A two-dimensional donor in a disc with a harmonic potential: local-energy bounds

In effective atomic units, H = −½∇² − 1/r + 8r² acts in the 2D continuum region r < 0.5, with ψ = 0 at r = 0.5. States go as e^(imφ). Bound E, the lowest level with m = 0, from both sides. Levels are counted within that sector.

Bounds, including intermediate ones, are rounded outwards (lower ones down, upper ones up). Gaps and shortfalls come from the printed numbers.

The term 8r² is at least 0. Removing the wall at r = 0.5 lowers every level, to the Coulomb level n = 1/2, so E ≥ −1²/(2·0.5²) = −2.000. A share 0.42 of the kinetic energy holds −1/r above its level n = 1/2, −2/0.42. The other 0.58 sees the empty cavity, whose lowest level exceeds 11.56, so E ≥ 0.58·11.56 − 2/0.42 ≥ 1.942.

Put r = ½x and write the radial function as f(x). On 0 < x < 1,
  Hf = [−2x f″ − 2f′ − (2 − 2x³)f]/x.
The boundary condition is f(1) = 0. If f > 0 inside, E lies between the extremes of the local energy e = Hf/f (Barta). For e to stay finite, f needs f′(0) = −f(0) (the cusp) and f″(1) = −f′(1).

For f = a₀ + a₁x + a₂x² + a₃x³ that means a₀ + a₁ = 0, a₀ + a₁ + a₂ + a₃ = 0 and a₁ + 4a₂ + 9a₃ = 0, so f = 5 − 5x − x² + x³ = (1 − x)(5 − x²). Then e = (18 + 2x + 10x² − 2x⁴)/(5 − x²), which is least at x = 0 and greatest at x = 1, so 3.6 ≤ E ≤ 7.

Degree 4 allows:
  f = (1 − x)(8 − 3x² + x³) = 8 − 8x − 3x² + 4x³ − x⁴,
  f′ = −8 − 6x + 12x² − 4x³,
  f″ = −6 + 24x − 12x²,
  x·Hf = 40x − 66x² + 40x³ − 14x⁴ − 6x⁵ + 8x⁶ − 2x⁷,
  e = (40 − 26x + 14x² − 6x⁴ + 2x⁵)/(8 − 3x² + x³).
Expand both polynomials in x^j(1 − x)^(5 − j):
j | numerator | denominator | ratio
0 | 40 | 8 | 5.00
1 | 174 | 40 | 4.35
2 | 310 | 77 | 4.03
3 | 286 | 72 | 3.97
4 | 132 | 33 | 4.00
5 | 24 | 6 | 4.00
The denominators are positive, so f has no other zero and e is a weighted mean of the ratios. Rows 3 and 0 prove 3.97 ≤ E ≤ 5.00.

Degree 6 does better:
  f = (1 − x)(63 − 18x² − x³ + 5x⁴ − x⁵) = 63 − 63x − 18x² + 17x³ + 6x⁴ − 6x⁵ + x⁶,
  f′ = −63 − 36x + 51x² + 24x³ − 30x⁴ + 6x⁵,
  f″ = −36 + 102x + 72x² − 120x³ + 30x⁴,
  x·Hf = 270x − 270x² − 100x³ + 162x⁴ − 96x⁵ + 32x⁶ + 12x⁷ − 12x⁸ + 2x⁹,
  e = (270 − 100x² + 62x³ − 34x⁴ − 2x⁵ + 10x⁶ − 2x⁷)/(63 − 18x² − x³ + 5x⁴ − x⁵).
Expand both polynomials in x^j(1 − x)^(7 − j):
j | numerator | denominator | ratio
0 | 270 | 63 | 4.2857
1 | 1890 | 441 | 4.2857
2 | 5570 | 1305 | 4.2682
3 | 9012 | 2114 | 4.2630
4 | 8664 | 2026 | 4.2764
5 | 4938 | 1151 | 4.2902
6 | 1542 | 360 | 4.2833
7 | 204 | 48 | 4.2500
Rows 7 and 5 prove 4.2500 ≤ E ≤ 4.2902.

The next level in the sector is Δ ≈ 48.4 higher. Polynomials fitted to flatten e about a numerical solution's energy, checked exactly, give:
degree | lower | upper | gap/Δ | seconds
5 | 4.22 | 4.34 | 0.0025 | 0.007
7 | 4.2755 | 4.2772 | 3.5e-5 | 0.01
9 | 4.276321 | 4.276337 | 3.3e-7 | 0.02

At E ≈ 4.276 the eigenfunction's series begins 1 − x − 0.285x² + 0.269x³ + 0.0837x⁴ − 0.0664x⁵, and f/63 begins 1 − x − 0.286x² + 0.270x³ + 0.0952x⁴ − 0.0952x⁵. The printed f of degree 6 has ⟨r⟩ ≈ 0.1908, against 0.1908 for the eigenfunction (both uncertified). Its bounds are 8.3e-4 Δ apart, while its mean energy is only 1.6e-9 Δ above E (from unrounded values). The comparison bounds fall short of the best upper bound by 0.13 Δ (free atom) and 0.048 Δ (shared kinetic energy).

Local-energy bounds on the same level with ∂ψ/∂r = −σψ at r = 0.5:
σ | lower | upper
0 | −3.574 | −3.573
2 | −1.290 | −1.289
20 | 2.916 | 2.917
∞ (ψ = 0) | 4.276 | 4.277
The level crosses zero between σ = 2 and 20.